Energy bounds for the spin-½ Heisenberg chain with silver-mean bonds

An infinite chain has spins Sₙ of length ½ (ħ = 1). A bond of type A adds −Sₙ·Sₙ₊₁ to H, and one of type B adds Sₙ·Sₙ₊₁. The letters are those of the infinite word that A → AAB, B → A generates. Bound the ground-state energy per site, e.

Bounds are rounded outwards (lower ones down, upper ones up). Gaps come from the printed bounds.

The word begins AABAABAAABAABAAABAABAABA. The letter counts transform by [[2, 1], [1, 0]], with leading eigenvalue 1 + √2, so A and B have frequencies √2/2 and (2 − √2)/2. Counting longer words in the substituted ones gives theirs likewise. Share each term equally among the windows of three spins that hold it. H is the sum of the windows' operators, so e is at least the mean of their lowest levels.

bonds | frequency | operator | lowest level
AA | −1 + √2 | −0.5 S₁·S₂ − 0.5 S₂·S₃ | −0.25
AB | (2 − √2)/2 | −0.5 S₁·S₂ + 0.5 S₂·S₃ | −√3/4 ≈ −0.43301
BA | (2 − √2)/2 | 0.5 S₁·S₂ − 0.5 S₂·S₃ | −√3/4 ≈ −0.43301

So e ≥ −0.3573.

On four spins equal shares give −0.3508. Shares may depend on the word, if they still add up along the chain. These optimized and rounded ones do better:

bonds | frequency | operator | lowest level
AAA | (−4 + 3√2)/2 | −S₂·S₃ | −0.25
AAB | (2 − √2)/2 | −S₂·S₃ + 0.5 S₃·S₄ | (1 − 2√7)/8 ≈ −0.5364
ABA | (2 − √2)/2 | 0 | 0
BAA | (2 − √2)/2 | 0.5 S₁·S₂ − S₂·S₃ | (1 − 2√7)/8 ≈ −0.5364

So e ≥ −0.3446.

On five spins equal shares give −0.3455. These optimized and rounded ones do better:

bonds | frequency | operator | lowest level
AAAB | (−4 + 3√2)/2 | −0.4 S₂·S₃ − 0.4 S₃·S₄ + 0.2 S₄·S₅ | −0.3090
AABA | (2 − √2)/2 | −0.1 S₁·S₂ − 0.4 S₂·S₃ + 0.3 S₃·S₄ − 0.2 S₄·S₅ | −0.3396
ABAA | (2 − √2)/2 | −0.2 S₁·S₂ + 0.3 S₂·S₃ − 0.4 S₃·S₄ − 0.1 S₄·S₅ | −0.3396
BAAA | (−4 + 3√2)/2 | 0.2 S₁·S₂ − 0.4 S₂·S₃ − 0.4 S₃·S₄ | −0.3090
BAAB | 3 − 2√2 | 0.2 S₁·S₂ − 0.3 S₂·S₃ − 0.3 S₃·S₄ + 0.2 S₄·S₅ | −0.3825

So e ≥ −0.3396.

From above, cut the chain into blocks in symmetrized ground states, so that cut bonds average to zero. For example, open blocks have ground energies −0.250 for A, −0.750 for B, −0.750 for AAA, −1.105 for AAB and −1.073 for ABA. Optimized cuts give e ≤ −0.249 for blocks of up to 2 spins, −0.288 for 4, −0.303 for 6, −0.310 for 8, −0.314 for 10, −0.317 for 12 and −0.318 for 14. With up to six, the main blocks are BAAAB (25% of the spins), ABAA (20%) and ABAAB (20%). After 8 substitutions A and B become blocks of 1393 and 577 spins that tile the chain with the frequencies of A and B. On them, matrix-product states of bond dimension 16 have energies of at most −458.602 and −189.492, so the mean energy over the mean length gives e ≤ −0.3291.

In the optimized lower bounds below, each window may pass to the next any operator on their common spins, which can beat the shares printed above. A gap is the distance to −0.3291, as a fraction of |e| ≈ 0.3291.

spins | words | equal shares | gap | optimized | gap | time
3 | 3 | −0.3573 | 8.6% | −0.3573 | 8.6% | 0.1 s
4 | 4 | −0.3508 | 6.6% | −0.3444 | 4.6% | 0.2 s
5 | 5 | −0.3455 | 5.0% | −0.3389 | 3.0% | 0.3 s
6 | 6 | −0.3445 | 4.7% | −0.3384 | 2.8% | 0.6 s
7 | 7 | −0.341 | 3.6% | −0.3341 | 1.5% | 0.9 s
8 | 8 | −0.3395 | 3.2% | −0.3323 | 0.97% | 3 s

Hence −0.3323 ≤ e ≤ −0.3291. The lower bound comes from the optimized windows of eight spins in this table, by a separate certificate that is not printed.